Local-energy lower bounds in the ³S sector of charges −1, −1, +5 with masses 1, 1, 8

Particles 1, 2 and 3 have charges −1, −1, +5 and masses 1, 1, 8, and move in continuous space. The first two are identical, with spin ½. With ħ = 1,
H = p₁²/2 + p₂²/2 + p₃²/16 − 5/r₁ − 5/r₂ + 1/r₁₂,
where r₁ and r₂ are measured from particle 3 and p₃ = −p₁ − p₂.
The ³S sector has L = 0, even parity and antisymmetry in the positions of 1 and 2. Its continuum starts at E∞ = −100/9, the 1s energy of the pair (1, 3), whose reduced mass is 8/9. Bound the bottom E₁ of its spectrum from below without knowing any higher level, with gaps relative to the binding energy B = E∞ − E₁.

Bounds and the final range are rounded outwards (lower ends down, upper ends up). Gaps come from the printed numbers.

Barta's inequality. Exchange symmetry forces a node on r₁ = r₂. Take φ = N exp(−S) with N = (r₂² − r₁²), which needn't be normalizable. Writing ψ = φf gives ⟨H⟩ = ∫ |φ|² Σᵢ|∇ᵢf|²/(2mᵢ) + ⟨Hφ/φ⟩, so E₁ is at least the infimum of the local energy Hφ/φ = V + Σᵢ(ΔᵢS − |∇ᵢS|² + 2∇ᵢS·∇ᵢN/N)/(2mᵢ), as the kinetic energy annihilates N. The poles of the potential V cancel if S's slope in each distance is exactly that pair's reduced mass times its attraction, divided by 1 plus the order of N's zero where that pair meets, here (8/9) × 5 and −0.5 × 1/2. That gives S₀ ≈ (40/9)r₁ + (40/9)r₂ − 0.25r₁₂ and, with θᵢ the angle at particle i,
Hφ/φ ≈ −22.28 + 1.11 cos θ₁ + 1.11 cos θ₂ − 2.47 cos θ₃ + (10 + (10/9) cos θ₃)/(r₁ + r₂),
whose last term is positive and vanishes far out. The rest is least on a straight line, since a stationary triangle would need all three cosines' coefficients to share a strict sign. With particle 1, 2 or 3 in the middle it is −24.75, −24.75 or −17.59, so E₁ ≥ −24.8. Dropping the repulsion and p₃² gives −15.625, which is better. From above, 142 Hylleraas terms give E₁ ≤ −13.09979, which sets the scale B ≈ 1.989.

Cubic corrections. Take S = S₀ + P/(ℓ² + r₁² + r₂²) with ℓ = 4, where the cubic P leaves those slopes unchanged wherever two particles meet. Hφ/φ is concave in P, so the best P solves a convex problem. Its terms were dropped one at a time, always the one least missed on a sample of triangles. The table admits them in the reverse order, and gives the best bound so far:
term added | E₁ ≥ | gap/B
(r₁³ + r₂³) | −18.6 | 2.8
(r₁ + r₂)(r₁r₂ − r₁₂²) | −17.36 | 2.1
r₁₂³ | −15.98 | 1.4
r₁₂² | −15.02 | 0.97
(r₁² + r₂²) | −14.28 | 0.59
[r₁r₂(r₁ + r₂ − r₁₂) + r₁₂(r₁² + r₂²)/2] | −14.16 | 0.53
With all the terms, ℓ = 0.3 gives −16.45, ℓ = 0.7 gives −15.8 and ℓ = 2 gives −14.63.

Certificates. Clearing denominators turns Hφ/φ − E into a polynomial of degree 12, and its Bernstein coefficients are checked to be nonnegative on boxes of size and shape that cover all triangles, however large. With P's coefficients rounded, which can cost a little,
P = −3.2(r₁³ + r₂³) proves E₁ ≥ −18.6;
P = −4.6(r₁³ + r₂³) − 0.88r₁₂³ − 1.3(r₁ + r₂)(r₁r₂ − r₁₂²) proves E₁ ≥ −16;
P = −6.81(r₁² + r₂²) + 2.29r₁₂² − 3.7(r₁³ + r₂³) − 0.877r₁₂³ − 1.23(r₁ + r₂)(r₁r₂ − r₁₂²) proves E₁ ≥ −14.31. On a few triangles, the local energy of S₀ compares as follows with that for the last P, whose three parts use the unrounded slopes:
r₁, r₂, r₁₂ | Hφ/φ for S₀ | S's three slopes | V | terms linear in S | quadratic term | Hφ/φ
1, 2, 1 | −21.1 | 3.17, 1.43, 0.194 | −6.5 | 4.1 | −7.1 | −9.5
1, 2, 2 | −18.2 | 3.30, 1.50, 0.388 | −7.0 | 3.8 | −8.5 | −11.7
1, 2, 3 | −14.6 | 3.53, 1.67, 0.331 | −7.17 | 3.32 | −9.67 | −13.52
1, 5, 4 | −22.9 | 3.96, −0.341, 0.590 | −5.750 | 4.147 | −6.525 | −8.128
1, 5, 6 | −16.1 | 4.48, −0.0958, 0.258 | −5.83 | 4.31 | −12.53 | −14.05
2, 3, 4 | −18.0 | 2.60, 0.846, 0.627 | −3.9 | −0.1 | −6.1 | −10.1

What holds the cubic bound down at ℓ = 4. The dual optimum (uncertified) is a distribution over the triangles where Hφ/φ is least, here with r₁ ≤ r₂. Each row merges nearby triangles and shows the heaviest:
weight | r₁, r₂, r₁₂
40% | 0.15, 1.27, 1.12 (flat)
25% | 0.52, 1.47, 1.99 (flat)
18% | infinitely large, as ≈ 0 : 1.00 : 1.00 (flat)
17% | 6.1, 23.5, 28.2
< 1% | all others

Higher degrees. Take S = S₀ + P/(ℓ² + r₁² + r₂²)ⁿ, with P of degree 2n + 1 and ℓ from a coarse scan:
n | coefficients | ℓ | E₁ ≥ | gap/B | seconds
1 | 6 | 4 | −14.16 | 0.53 | 0.5
2 | 23 | 3 | −13.229 | 0.065 | 2
3 | 55 | 2 | −13.1194 | 0.0099 | 7
4 | 106 | 2 | −13.10478 | 0.0025 | 60
So −13.10478 ≤ E₁ ≤ −13.09979. The binding energy lies between 1.98867 and 1.99367.